An acceptor in a spherical valence band in an exchange field

The Luttinger parameters are γ₁ = 1 and γ₂ = γ₃ = 0.3. With spin-3/2 matrices J, in effective atomic units, H = 0.875p² − 0.3(p·J)² − 0.05J_z − 1/r. Enclose E, the lowest level with F_z = L_z + J_z = 3/2 and odd parity, in the 3D continuum.

Bounds are rounded outwards (lower ones down, upper ones up). Gaps and percentages come from the printed numbers.

The bands' inverse masses are 0.4 and 1.6. At p = 0 the states J_z = 3/2, 1/2, −1/2, −3/2 have energies −0.075, −0.025, 0.025 and 0.075, so the lowest edge is E₀ = −0.075. The kinetic energy is ½p·Gp for a 12×12 matrix G, whose symmetric choice has eigenvalues −0.2 (×4), 1.3 (×6) and 2.5 (×2). The momenta commute, so 0.6iε_abc J_c can be added to G_ab for free, which makes them 0.4 (×10) and 4 (×2).

The kinetic energy is at least 0.2p², and the sector's lowest Coulomb level has n = 2, so E ≥ −1/(2·0.4·2²) − 0.075 ≥ −0.3875. From above, the trial function r e^(−λr) with nℓ, m, spin = 2p, 0, 3/2 has ⟨H⟩ = 0.38λ² − 0.5λ − 0.075, and λ = 0.66 gives E ≤ −0.2394.

To prove E ≥ ε, show that H − ε has no negative eigenvalue. For a share t of the kinetic energy, write H − ε = [t(p² + λ²)/2 − 1/r] + W. The bracket is diagonal in the Sturmians, which are Coulomb functions with the common exponent λ and ⟨1/r⟩ = 1. Its entries are tλn − 1, with n = radial nodes + ℓ + 1, so only the first few are negative. W is a sum of squares ‖Xψ‖². Projecting each Xψ on a few Sturmians can only lower it, and leaves a finite matrix (Bazley–Fox).

Now every square is projected on n ≤ N + 1 and ℓ ≤ max ℓ + 1. The upper bound is Rayleigh–Ritz's on n ≤ N, with its own λ, and both are checked in interval arithmetic.
N | max ℓ | functions | λ | t | lower | upper | gap/binding | seconds, given λ
2 | 1 | 2 | 1.2 | 0.38 | −0.3531 | −0.297 | 0.21 | 0.1
3 | 2 | 4 | 1.1 | 0.398 | −0.3467 | −0.298 | 0.18 | 0.1
4 | 3 | 10 | 1.1 | 0.398 | −0.34558 | −0.3424 | 0.012 | 0.2
6 | 5 | 26 | 1.1 | 0.398 | −0.34519 | −0.34493 | 9.6e-4 | 0.2
8 | 6 | 46 | 1.1 | 0.398 | −0.345115 | −0.345046 | 2.6e-4 | 0.2
11 | 7 | 92 | 1.1 | 0.398 | −0.3450885 | −0.3450722 | 6.0e-5 | 0.2
15 | 8 | 148 | 1.1 | 0.398 | −0.3450815 | −0.34507837 | 1.2e-5 | 0.3
21 | 9 | 280 | 1.1 | 0.398 | −0.34507943 | −0.34507881 | 2.3e-6 | 0.6
29 | 11 | 496 | 1.1 | 0.398 | −0.34507899 | −0.34507884 | 5.6e-7 | 2
The binding energy obeys 0.27007884 ≤ E₀ − E ≤ 0.27007899, and relative gaps use its lower end. The earlier lower bound falls short of the best upper one by 16% (heaviest mass).

At N = 15 and ε = −0.3450815, W = ½p·(G − 0.398)p + diag(0.0292915, 0.0792915, 0.1292915, 0.1792915).

Keeping only the lowest angular momenta, at N = 15 and the same λ, with t searched afresh:
max ℓ | its weight in ψ at N = 29 (uncertified) | lower | upper
1 | 0.95346 | −0.3520 | −0.298
3 | 0.04653 | −0.3450826 | −0.3450718
5 | 8.2e-6 | −0.3450815 | −0.34507837

The best Ritz function's moments (uncertified), with the first trial's in brackets, are ⟨1/r⟩ ≈ 0.572 (0.330), ⟨r⟩ ≈ 2.22 (3.79), ⟨p²⟩ ≈ 1.38 (0.436), ⟨J_z⟩ ≈ 1.18 (1.50) and ⟨J_z²⟩ ≈ 1.71 (2.25).

Varying the coefficient of −J_z:
coefficient of −J_z | E₀ | binding at least | at most
0 | 0 | 0.29001 | 0.29002
0.025 | −0.0375 | 0.27894 | 0.27895
0.05 | −0.075 | 0.27007 | 0.27008
0.1 | −0.15 | 0.25685 | 0.25687
0.2 | −0.3 | 0.24042 | 0.24043

The sector's lowest level of H + gJ_z is concave in g, and its slope is the mean ⟨J_z⟩. So the chords between lower bounds at ±g and E ≤ −0.34507884 enclose that mean.
g | lower at g | lower at −g | mean ≥ | ≤
0.01 | −0.33340171 | −0.35701737 | 1.167 | 1.194
0.002 | −0.34272167 | −0.34744678 | 1.1785 | 1.1840
0.0002 | −0.34484278 | −0.34531533 | 1.1803 | 1.1825